Young-diagram inequalities for an SU(3) strip with two sites, two triangles and three squares per cell

For each n ∈ ℤ, the sites aₙ and bₙ have three states (colours), P swaps two sites, and

H = Σₙ [P(aₙ, bₙ) + P(bₙ, aₙ₊₁) − P(aₙ, bₙ₊₁) − P(bₙ, aₙ₊₂) + P(aₙ, aₙ₊₂)].

Bound the ground-state energy per cell, e, in exact rationals.

Bounds and percentage ranges are rounded outwards (lower ends down, upper ends up). The gap and percentages come from the printed bounds.

Averaged over n, let x = ⟨P(aₙ, bₙ) + P(bₙ, aₙ₊₁)⟩/2, y = ⟨P(aₙ, bₙ₊₁) + P(bₙ, aₙ₊₂)⟩/2 and z = ⟨P(aₙ, aₙ₊₂)⟩, so that e = 2x − 2y + z. A block here is two groups of sites, with one coupling inside each and one between them. The sum P(A) of all swaps in a group equals Σ(column − row) over the boxes of its Young diagram, which has at most three rows and is written by row lengths. The swaps across are P(A; B) = P(A ∪ B) − P(A) − P(B), and α⊗β → γ gives the diagrams of A, B and A ∪ B. A block's lowest level, averaged over its images under the lattice's symmetries, is a linear inequality on the means, and a linear program combines these.

Single bonds give x ≥ −1, y ≤ 1 and z ≥ −1, so e ≥ −2 − 2 − 1 = −5.

Blocks of three sites:
- 2P(b₁, a₃; a₁) − P(b₁, a₃) is least for [11]⊗[1] → [111], at 2(−3 + 1) − (−1) = −3, tied with [2]⊗[1] → [21], so 2x − y + 2z ≥ −3 (the last optimum had −5).
Then e = x + (1/2)(2x − y + 2z) − (3/2)y ≥ −1 − 3/2 − 3/2 = −4. An optimal point is x = −1, y = 1, z = 0. Such blocks of four, five or six gain nothing in x, y and z alone.

Bring in the uncoupled p = ⟨P(aₙ, aₙ₊₁)⟩, which must cancel in the end:
- P(a₁, a₂, b₂, b₃, a₅; a₃) is least for [32]⊗[1] → [321], at 0 − 2 = −2, tied with [41]⊗[1] → [411], so 2x + 2z + p ≥ −2.
- 2P(a₁, a₂; b₁) − P(a₁, a₂) is least for [11]⊗[1] → [111], at 2(−3 + 1) − (−1) = −3, tied with [2]⊗[1] → [21], so 4x − p ≥ −3.
Then e = (1/4)(2x − y + 2z) + (1/4)(2x + 2z + p) + (1/4)(4x − p) − (7/4)y ≥ −3/4 − 1/2 − 3/4 − 7/4 = −15/4 = −3.75. An optimal point is x = −3/4, y = 1, z = −1/4, p = 0.

All two-group blocks of up to six among nine consecutive sites (ordered a₁, b₁, a₂, …), with 12 unknowns, stay at −15/4. The uncoupled p was picked with hindsight, by trying subsets of the means in this program's certificate.

From above, take products of antisymmetrized blocks. A swap is −1 inside one, and between blocks its mean is the chance of equal colours. Periods of 1, 2, 3 and 4 cells were searched.
- Single sites, repeated every three cells: give colour 1 to a₁, b₂, colour 2 to b₁, a₃ and colour 3 to a₂, b₃. Then x = 0, y = 1 and z = 0, so e ≤ −2.
- Pairs: nothing lower was found.
- Up to three sites: nothing lower was found.

Numerically, weighted clusters of 9 sites certify e ≥ −3.217 (5 s), and a matrix-product state of bond dimension 32 certifies e ≤ −2.890 (3 s). The gap between the rational bounds −15/4 and −2 is 1.75, about 54% of the best upper bound's depth below the infinite-temperature energy of 1/3. By the numerical bounds, the rational lower bound's own error is 30 to 50% of that gap.

The matrix-product state has x = −0.502, y = 0.850, z = −0.187 and p = 0.015 (uncertified). Its excess over −15/4, which includes its own error, is the sum of each inequality's slack times its multiplier:

inequality | slack | multiplier | product
2x − y + 2z ≥ −3 | 0.772 | 1/4 | 0.193
2x + 2z + p ≥ −2 | 0.637 | 1/4 | 0.159
4x − p ≥ −3 | 0.977 | 1/4 | 0.244
y ≤ 1 | 0.150 | 7/4 | 0.263

These products, from the rounded means, add up to 0.859.